Ground-state bootstrap of coupled anharmonic modes

On the whole of ℝ³, with ħ = 1, H = ½(p_x² + p_y² + p_z²) + V and
  V = −2x² + x⁴ + 0.25y⁴ − 0.5z² + 0.5z⁴ + 0.5x²y − 0.25x²yz + yz.
Bound the ground energy E₀ on both sides.

Bounds, including derived ones, are rounded outwards (lower ones down, upper ones up). Widths and growth factors come from the printed numbers.

The ground state is invariant under x → −x. The partial derivatives of V are
  V_x = 4x³ − 0.5xyz + xy − 4x
  V_y = −0.25x²z + y³ + 0.5x² + z
  V_z = −0.25x²y + 2z³ + y − z
Stationarity, ⟨[H, O]⟩ = 0, gives
  O = xp_x: ⟨p_x²⟩ = 4⟨x⁴⟩ − 0.5⟨x²yz⟩ + ⟨x²y⟩ − 4⟨x²⟩
  O = yp_y: ⟨p_y²⟩ = −0.25⟨x²yz⟩ + ⟨y⁴⟩ + 0.5⟨x²y⟩ + ⟨yz⟩
  O = zp_z: ⟨p_z²⟩ = −0.25⟨x²yz⟩ + 2⟨z⁴⟩ + ⟨yz⟩ − ⟨z²⟩
  O = p_y: −0.25⟨x²z⟩ + ⟨y³⟩ + 0.5⟨x²⟩ + ⟨z⟩ = 0
  O = p_z: −0.25⟨x²y⟩ + 2⟨z³⟩ + ⟨y⟩ − ⟨z⟩ = 0
So E₀ = ⟨ε⟩, with ε = 3x⁴ − 0.75x²yz + 0.75y⁴ + 1.5z⁴ + 1.25x²y − 4x² + 2yz − z².

Every state has ⟨O†O⟩ ≥ 0, and the ground state also has ⟨O†[H, O]⟩ ≥ 0, as O cannot lower its energy. For O = ∂_x + W, with a polynomial W, these are ⟨P⟩ ≥ 0 and ⟨N⟩ ≥ 0, where
  P = xV_x + W² − W_x, N = ½V_xx − 2WV_x + 0.5|∇W|², and likewise in the other variables.

From below:
  O = ∂_x + 0.5x: P₁ = 4x⁴ − 0.5x²yz + x²y − 3.75x² − 0.5
  O = ∂_y − 0.2 + 0.7y + 0.4z + 0.7x² − 0.4y² − 0.1yz − 0.1z²: P₂ = 0.49x⁴ − 0.56x²y² − 0.39x²yz − 0.14x²z² + 1.16y⁴ + 0.08y³z + 0.09y²z² + 0.02yz³ + 0.01z⁴ + 1.48x²y + 0.56x²z − 0.56y³ − 0.46y²z − 0.22yz² − 0.08z³ − 0.28x² + 0.65y² + 1.6yz + 0.2z² + 0.52y − 0.06z − 0.66
  O = ∂_z + 0.1 + 0.6y + 0.8z − 0.3x² + 0.3y² + 0.1yz + 0.1z²: P₃ = 0.09x⁴ − 0.18x²y² − 0.31x²yz − 0.06x²z² + 0.09y⁴ + 0.06y³z + 0.07y²z² + 0.02yz³ + 2.01z⁴ − 0.36x²y − 0.48x²z + 0.36y³ + 0.6y²z + 0.28yz² + 0.16z³ − 0.06x² + 0.42y² + 1.98yz − 0.34z² + 0.02y − 0.04z − 0.79
  ε − 0.5P₁ − 0.5P₂ − 0.5P₃ = 0.71x⁴ + 0.37x²y² − 0.15x²yz + 0.1x²z² + 0.125y⁴ − 0.07y³z − 0.08y²z² − 0.02yz³ + 0.49z⁴ + 0.19x²y − 0.04x²z + 0.1y³ − 0.07y²z − 0.03yz² − 0.04z³ − 1.955x² − 0.535y² + 0.21yz − 0.93z² − 0.27y + 0.05z + 0.975
This equals −0.93 + vᵀGv, where the positive pivots of G's Gaussian elimination show that it is a sum of squares:
  v = (z², yz, y², x², z, y, 1), G = [0.49, −0.01, −0.056, 0.05, −0.02, −0.02, −0.48; −0.01, 0.032, −0.035, −0.075, 0.005, −0.029, 0.12; −0.056, −0.035, 0.125, 0.185, −0.006, 0.05, −0.29; 0.05, −0.075, 0.185, 0.71, −0.02, 0.095, −0.9775; −0.02, 0.005, −0.006, −0.02, 0.03, −0.015, 0.025; −0.02, −0.029, 0.05, 0.095, −0.015, 0.045, −0.135; −0.48, 0.12, −0.29, −0.9775, 0.025, −0.135, 1.905], pivots ≈ 0.49, 0.032, 0.078, 0.39, 0.028, 0.0099, 0.044
Hence E₀ ≥ −0.93.

From above:
  O = ∂_x + 2.4x: N₄ = −19.2x⁴ + 2.4x²yz − 4.8x²y + 25.2x² − 0.25yz + 0.5y + 0.88
  O = ∂_y + 1.8y + 0.2z: N₅ = 0.9x²yz + 0.1x²z² − 3.6y⁴ − 0.4y³z − 1.8x²y − 0.2x²z + 1.5y² − 3.6yz − 0.4z² + 1.64
  O = ∂_z + 0.2y + 2.3z: N₆ = 0.1x²y² + 1.15x²yz − 0.8yz³ − 9.2z⁴ − 0.4y² − 4.2yz + 7.6z² + 2.165
  −ε − 0.16N₄ − 0.26N₅ − 0.18N₆ + 0.07V_y − 0.03V_z = 0.072x⁴ − 0.018x²y² − 0.075x²yz − 0.026x²z² + 0.186y⁴ + 0.104y³z + 0.144yz³ + 0.156z⁴ − 0.0065x²y + 0.0345x²z + 0.07y³ − 0.06z³ + 0.003x² − 0.318y² − 0.268yz − 0.264z² − 0.11y + 0.1z − 0.9569
This equals −1.44 + 0.0576x²y² + vᵀGv:
  v = (z², yz, y², x², z, y, 1), G = [0.156, 0.072, −0.0359, −0.013, −0.03, 0.0156, −0.147; 0.072, 0.0718, 0.052, −0.0375, −0.0156, 0.0173, −0.129; −0.0359, 0.052, 0.186, −0.0378, −0.0173, 0.035, −0.172; −0.013, −0.0375, −0.0378, 0.072, 0.01725, −0.00325, 0.0015; −0.03, −0.0156, −0.0173, 0.01725, 0.03, −0.005, 0.05; 0.0156, 0.0173, 0.035, −0.00325, −0.005, 0.026, −0.055; −0.147, −0.129, −0.172, 0.0015, 0.05, −0.055, 0.4831], pivots ≈ 0.16, 0.039, 0.056, 0.041, 0.0073, 0.0094, 0.030
Hence E₀ ≤ 1.44.

Give weight 1 to x, y and z and weight 2 to each momentum. Both conditions, for all O up to a total weight, and stationarity, for products of two such O, form a semidefinite program in the moments. Its least and greatest ⟨H⟩ bound E₀, and its duals are checked exactly. The width between the bounds is relative to the zero-point energy, E₀ − min V ≈ 2.51.

constraints | free moments | lower | upper | width | seconds
⟨V⟩ with position moments only | 21 | −2.0335 | none | — | 0.02
weight 2, without ⟨O†[H, O]⟩ ≥ 0 | 18 | −0.76 | none | — | 0.05
weight 2 (13 operators) | 28 | −0.76 | 1.25 | 0.80 | 0.06
weight 3 (32 operators) | 78 | 0.421 | 0.81 | 0.15 | 0.5
weight 4 (71 operators) | 149 | 0.47830 | 0.576 | 0.039 | 6
weight 5 (140 operators) | 297 | 0.479086 | 0.4809 | 7.2×10⁻⁴ | 74

Trial states give E₀ ≤ 0.550 (Hartree product) and E₀ ≤ 0.479103 (24 oscillator states a variable). The bootstrap's upper bound passes the first at weight 5.

With constraints left out at weight 3, each bound's distance from the opposite end of the best interval, [0.479086, 0.479103], grows by the factor in brackets:

restriction | lower | upper
momenta appear in no product | 0.395 (×1.4) | 1.18 (×2.1)
no O above weight 2 mixes three variables | 0.417 (×1.1) | 0.81 (×1.0)
no O of weight 3 acts on y | 0.19 (×5.0) | 1.00 (×1.6)

The same constraints bound other means. The further columns are uncertified.

mean of | certified at weight 3 | a loose optimum at weight 2, without ⟨O†[H, O]⟩ ≥ 0 | Hartree product state
y | [−0.56, −0.11] | −0.22 | −0.44
z | [−0.04, 0.39] | 0.037 | 0.29
x² | [0.45, 0.88] | 1.053 | 0.64
y² | [0.53, 0.78] | 0.87 | 0.60
z² | [0.46, 0.65] | 0.91 | 0.50
x²y² | [0.25, 0.69] | 0.91 | 0.38
yz | [−0.39, −0.16] | −0.47 | −0.13
x²z² | [0.20, 0.56] | 0.96 | 0.32
x⁴ | [0.60, 1.26] | 1.116 | 0.85

The loose optimum has ⟨x⁴⟩/⟨x²⟩² = 1.01, while the true ratio is in [0.7, 6.3]. O = x − 0.1xy + 0.02xz − 0.18x³ − 0.03xy² has zero mean, ⟨O[H, O]⟩ ≤ 0.3686 and ⟨O²⟩ ≥ 0.2648, so E₁ − E₀ ≤ 1.392 (diagonalization gives 0.714). The variance of y is at least 0.216, so the dipole sum rule makes its polarizability at least 4 × 0.216² ≥ 0.186.